Casimir bounds for spins 1/2 on a polyhedron of 2 triangles, 4 quadrilaterals and 2 pentagons

All 10 sites have spin s = 1/2. H = Σ J Sᵢ·Sⱼ over 16 bonds:
J = 1 on 1–2, 1–8, 1–9, 2–3, 2–10, 3–4, 3–7, 4–5, 4–6, 5–6, 5–10, 6–7, 7–8, 7–10, 8–9, 9–10
Bound E₀, the lowest of its 1024 energies, by splitting H into solvable pieces.

Bounds are rounded outwards (lower ones down, upper ones up). Gaps, the slack and its shares come from the printed numbers.

If H is a sum of pieces, E₀ is at least the sum of their lowest eigenvalues. S(A) sums the spins on the sites A, so S(A)² = Σ s(s+1) + 2Σ Sᵢ·Sⱼ. Two such spins of sizes a and b, coupled to c (written a ⊗ b → c), have S(A)·S(B) = [c(c+1) − a(a+1) − b(b+1)]/2. Images are under (1 4)(2 3)(5 8)(6 9)(7 10).

Minimizing each bond, E₀ ≥ −16×(1/2)×(1/2 + 1) = −12. That would need S₇·S(3,6,8,10) = −4×0.75 = −3, below its minimum −1.5.

A star is a site with some of its neighbours. A linear program shares the couplings among stars:
  0.5 S₇·S(3,6,8,10) ≥ −0.5×(1/2)×(2 + 1) = −0.75; likewise S₁₀·S(2,5,7,9)
  0.5 S₁·S(2,8,9) ≥ −0.5×(1/2)×(3/2 + 1) = −0.625; likewise S₄·S(3,5,6)
  0.5 S₂·S(1,3,10) ≥ −0.5×(1/2)×(3/2 + 1) = −0.625; likewise S₃·S(2,4,7)
  0.5 S₅·S(4,6,10) ≥ −0.5×(1/2)×(3/2 + 1) = −0.625; likewise S₈·S(1,7,9)
  0.5 S₆·S(4,5,7) ≥ −0.5×(1/2)×(3/2 + 1) = −0.625; likewise S₉·S(1,8,10)
Pairs in several pieces get their full J: 2×0.5 = 1 on 1–2, 1–8, 1–9, 2–3, 2–10, 5–6, 5–10, 6–7, 7–10 (and pairs equivalent by symmetry). So E₀ ≥ −2×0.75 − 2×0.625 − 2×0.625 − 2×0.625 − 2×0.625 = −6.5. No weights do better: ⟨Sᵢ·Sⱼ⟩ = −0.75 on 1–2, 3–4, 5–6, 7–10, 8–9; −0.25 on 1–8, 1–9, 2–3, 2–10, 3–7, 4–5, 4–6, 5–10, 6–7, 7–8, 9–10 obeys all such inequalities at this energy. But it makes S(1,8,9)² = 2.25 + 2×(−2×0.25 − 0.75) = −0.25, below its minimum 0.75.

Adding triangles:
  0.5 S₇·S(3,6,8,10) ≥ −0.5×(1/2)×(2 + 1) = −0.75; likewise S₁₀·S(2,5,7,9)
  0.5 S₇·S(3,6,8) ≥ −0.5×(1/2)×(3/2 + 1) = −0.625; likewise S₁₀·S(2,5,9)
  0.5 S(1,8,9)² ≥ 0.5×(1/2)×(3/2) = 0.375; likewise S(4,5,6)²
  0.5 S₂·S(1,3) ≥ −0.5×(1/2)×(1 + 1) = −0.5; likewise S₃·S(2,4)
  0.5 S₁·S₂ ≥ −0.5×(1/2)×(1/2 + 1) = −0.375; likewise S₃·S₄
Pairs in several pieces get their full J: 2×0.5 = 1 on 1–2, 2–3, 2–10, 5–10, 6–7, 7–10 (and pairs equivalent by symmetry). Subtract the squares' s(s+1) terms, 3×0.75 = 2.25. So E₀ ≥ −2×0.75 − 2×0.625 + 2×0.375 − 2×0.5 − 2×0.375 − 2.25 = −6. Bicliques such as S(1,10)·S(2,9) gain nothing.

Any state's mean energy bounds E₀ from above. A collinear state with 2, 4, 5, 7, 9 down frustrates 1–8, 4–5 and gives −14×0.25 + 2×0.25 = −3. In a coupled state Sᵢ acts as gᵢS(A) (projection theorem), with g = 1 at first. Joining A to B adds the energy K times the product S(A)·S(B), where K = Σ J gᵢgⱼ over the bonds between them:
  Align S(2,9) to 1: g = 1/2.
  Align S(3,6) to 1: g = 1/2.
  Align S(5,7) to 1: g = 1/2.
  Align S(8,10) to 1: g = 1/2.
  S₁ with S(2,9), 1/2 ⊗ 1 → 1/2: product (0.75 − 0.75 − 2)/2 = −1, K = 2×1×(1/2) = 1, energy −1; g scales by (0.75 − 1)/0.75 = −1/3 and 4/3.
  S(3,6) with S₄, 1 ⊗ 1/2 → 1/2: product (0.75 − 2 − 0.75)/2 = −1, K = 2×1×(1/2) = 1, energy −1; g scales by (2 − 1)/0.75 = 4/3 and −1/3.
  S(1,2,9) with S(5,7), 1/2 ⊗ 1 → 3/2: product (3.75 − 0.75 − 2)/2 = 0.5, K = 0, energy 0; g scales by (0.75 + 0.5)/3.75 = 1/3 and 2/3.
  S(3,4,6) with S(8,10), 1/2 ⊗ 1 → 3/2: product (3.75 − 0.75 − 2)/2 = 0.5, K = 0, energy 0; g scales by (0.75 + 0.5)/3.75 = 1/3 and 2/3.
  S(1,2,5,7,9) with S(3,4,6,8,10), 3/2 ⊗ 3/2 → 0: product (0 − 3.75 − 3.75)/2 = −3.75, K = 2×1×(−1/9)×(1/3) + 1×(2/9)×(2/9) + 6×1×(2/9)×(1/3) + 3×1×(1/3)×(1/3) = 61/81, energy −305/108.
So E₀ ≤ −2×1 − 305/108 = −521/108, with S = 0.

method | certified E₀ | relative gap to −5.1478
16 bonds | ≥ −12.0000 | 133%
+ 54 stars | ≥ −6.5000 | 26%
+ 2 triangles | ≥ −6.0000 | 17%
+ 5 bicliques | ≥ −6.0000 | 17%
+ mixtures of S(A)², S(B)², S(A)·S(B) (0.5 s) | ≥ −5.5254 | 7.3%
SDP, ⟨O†O⟩ ≥ 0 for O linear in the spins (25 moments, <0.1 s) | ≥ −9.0692 | 76%
SDP, O quadratic (355 moments, 0.2 s) | ≥ −5.1880 | 0.78%
collinear | ≤ −3.0000 | 42%
coupled | ≤ −4.8240 | 6.3%
diagonalization (blocks ≤ 90, <0.1 s) | −5.1479 to −5.1478 | 0

Uncertified ⟨Sᵢ·Sⱼ⟩, averaged over images, in the ground state (coupled state in brackets): −0.569 (−0.500) on 1–2, 0.149 (0.139) on 1–8, −0.336 (−0.500) on 1–9, −0.266 (−0.185) on 2–3, −0.285 (−0.278) on 2–10, −0.462 (−0.278) on 5–6, −0.433 (−0.417) on 5–10, −0.350 (−0.278) on 6–7, −0.309 (−0.417) on 7–10. The last split's slack, −5.1478 + 6 = 0.8522, divides among its pieces by how far their means in that state (from unrounded correlations) exceed their minima:
piece | mean | minimum | share with images
0.5 S(1,8,9)² | 0.475 | 0.375 | 23%
0.5 S₇·S(3,6,8) | −0.534 | −0.625 | 21%
0.5 S₁·S₂ | −0.285 | −0.375 | 21%
0.5 S₂·S(1,3) | −0.417 | −0.5 | 19%
0.5 S₇·S(3,6,8,10) | −0.688 | −0.75 | 15%
Rounding makes the shares total 99%.

Diagonalization finds S = 0 for the ground state. It puts other total spins, led by 1, above −4.6441, so at least 0.5037 higher.